Bounds on ground-state correlations in the Kondo–Heisenberg model on the NbO net at n = 2/3

Spin-½ electrons move on an infinite three-dimensional lattice with sites A, B and C in each cell. Each site i also has a localized spin ½, labelled i′. Each cell's bonds, with the far end's cell offset in brackets, are B–A(1,0,0), C–A(1,0,0), A–B(0,1,0), C–B(0,1,0), A–C(0,0,1), B–C(0,0,1). Each site has four bonds.

  H = Σ_bonds [−t T_ij + J′ S_i′·S_j′] + Σ_sites J_K S_i·S_i′,

with T_ij = Σ_σ (c†_iσ c_jσ + h.c.), n_i = n_i↑ + n_i↓ and S_i the spin at i. Here t = 1, J′ = 0.2 and J_K = 6. There are n = 2/3 electrons per site, or 2 per cell, and e is the ground-state energy per site. What can be proved about ⟨S(A000)·S(A000′)⟩ and ⟨T(A000,C001)⟩ and about other local means, in any ground state averaged over the translations and point symmetries of H? Sites are named by position, so B100 is site B of cell (1,0,0).

Bounds and proved ranges are rounded outwards (lower ends down, upper ends up), and a tiny safety margin can shift even round values. Percentages and ratios come from the printed numbers.

Averaging also over spin rotations changes none of the means bounded here. The state's expectation values (moments) have the given density, and obey four more kinds of constraint. Minimizing and maximizing a mean over all symmetric moments that do so is a semidefinite program, whose dual certifies the range.

Positivity: ⟨O†O⟩ ≥ 0 for every O on one bond, and for all linear combinations of the following. Operators are taken from windows: those of radius 0 to 2, counted in bonds, around the sites A000 C001 hold 2, 8 and 26 sites. The largest supplies c_i; {b_i, S_i′ c_i}. That of radius 1 supplies S_i; {n_i, n_i², S_i S_i′}; c_i c_i; c†_i c_j; c_i c_j; ñ_i c_j; S_i c_j; c†_i c_j c_j. Here a pair i, j is a bond; ñ_i = n_i − 1; b_iσ = (2n_i,−σ − 1)c_iσ. Adjoints and all spin components are included, and an index may be primed. These involve 889 moments and give e ≥ −3.665.

Energy: a ground state lies below every trial state. Uncorrelated sites, filled at random so as to minimize just the on-site terms, have energy −3. A Fermi sea among frozen local spins in a doubled cell (a net spin of 0.03 per site, densities that differ by up to 0.07 on equivalent sites) gives e ≤ −1.977. Separate rods holding 2/3 of the bonds, in matrix-product states of bond dimension 120, give e ≤ −3.418. So the moments' energy is held below −3.418.

Stationarity: ⟨[H, O]⟩ = 0 for every number-conserving O. A search among O of low degree gave four independent equations with no new moments, raising the bound to −3.664.

Stability: the state is a ground state of H − μN for some chemical potential μ, so ⟨O†[H − μN, O]⟩ ≥ 0. This is imposed for linear combinations of one-site operators from the window of radius 1. Since μ is unknown, they have to conserve N. For Hermitian O it is the sum rule ⟨[O, [H, O]]⟩ ≥ 0, and with d_i = n_i↑ n_i↓ and X_ij = Σ_σ (c†_iσ c_jσ + h.c.) n_i,−σ:
  O = n(A000) gives 4⟨T(A000,C001)⟩ ≥ 0;
  O = d(A000) gives 4⟨X(A000,C001)⟩ ≥ 0;
  O = Sᶻ(A000) gives −4⟨S(A000)·S(A000′)⟩ + ⟨T(A000,C001)⟩ ≥ 0.

The table has the proved ranges as constraints are added, and then as some are weakened again.
constraints | ⟨S(A000)·S(A000′)⟩ | ⟨T(A000,C001)⟩ | seconds
single bonds and energy | −0.501 to −0.092 | 0.176 to 1.334 | 0.1
positivity and energy | −0.501 to −0.352 | 0.186 to 0.600 | 10
+ stationarity | −0.496 to −0.379 | 0.210 to 0.529 | 11
+ stability | −0.496 to −0.379 | 0.210 to 0.529 | 13
all four, with the mean-field ceiling −1.977 | −0.498 to −0.101 | −0.001 to 0.652 | 11
no energy ceiling | −0.498 to 0.014 | −0.001 to 0.652 | 13
no energy ceiling and no stability | −0.498 to 0.167 | −0.798 to 0.787 | 10
For ⟨S(A000)·S(A000′)⟩, stationarity narrows the range by 21%. With no ceiling it is 4.4 times as wide, and there stability cuts 23% of the range. For ⟨T(A000,C001)⟩, stationarity narrows the range by 23%. With no ceiling it is 2.0 times as wide, and there stability cuts 59% of the range.

With all constraints, and P_ij = c†_i↑ c†_i↓ c_j↓ c_j↑ + h.c., the proved ranges are these, beside uncertified values.
mean | bonds apart | proved range | best trial state | mean field
⟨d(A000)⟩ | 0 | 0.000 to 0.048 | 0.005 | 0.061
⟨T(A000,C001)⟩ | 1 | 0.210 to 0.529 | 0.266 | 0.630
⟨T(A000,B000)⟩ | 2 | −0.223 to 0.260 | −0.017 | 0.138
⟨T(A000,A101)⟩ | 2 | −0.341 to 0.383 | −0.009 | 0.124
⟨S(A000)·S(A000′)⟩ | 0 | −0.496 to −0.379 | −0.483 | −0.111
⟨S(A000′)·S(C001′)⟩ | 1 | −0.321 to 0.163 | 0.034 | −0.122
⟨S(A000)·S(C001)⟩ | 1 | −0.092 to 0.052 | −0.003 | −0.059
⟨S(A000)·S(B000)⟩ | 2 | −0.127 to 0.127 | 0.0005 | −0.017
⟨S(A000′)·S(A101′)⟩ | 2 | −0.471 to 0.250 | 0.013 | 0.149
⟨S(A000)·S(A101)⟩ | 2 | −0.167 to 0.167 | 0.0003 | 0.031
⟨S(A000′)·S(B000′)⟩ | 2 | −0.423 to 0.250 | 0.019 | −0.072
⟨n(A000) n(C001)⟩ | 1 | 0.253 to 0.598 | 0.405 | 0.384
⟨n(A000) n(A101)⟩ | 2 | 0.202 to 0.691 | 0.443 | 0.443
⟨n(A000) n(B000)⟩ | 2 | 0.217 to 0.675 | 0.441 | 0.441
⟨P(A000,C001)⟩ | 1 | −0.067 to 0.080 | 0.002 | 0.039

The sign of the spin correlation is antiferromagnetic for ⟨S(A000)·S(A000′)⟩, and left open for ⟨S(A000′)·S(C001′)⟩, ⟨S(A000)·S(C001)⟩, ⟨S(A000)·S(B000)⟩, ⟨S(A000′)·S(A101′)⟩, ⟨S(A000)·S(A101)⟩ and ⟨S(A000′)·S(B000′)⟩. The ranges exclude the mean-field value of ⟨d(A000)⟩, ⟨T(A000,C001)⟩ and ⟨S(A000)·S(A000′)⟩. The energy itself is known to 59% of the 0.418 gained over the uncorrelated sites: −3.664 ≤ e ≤ −3.418.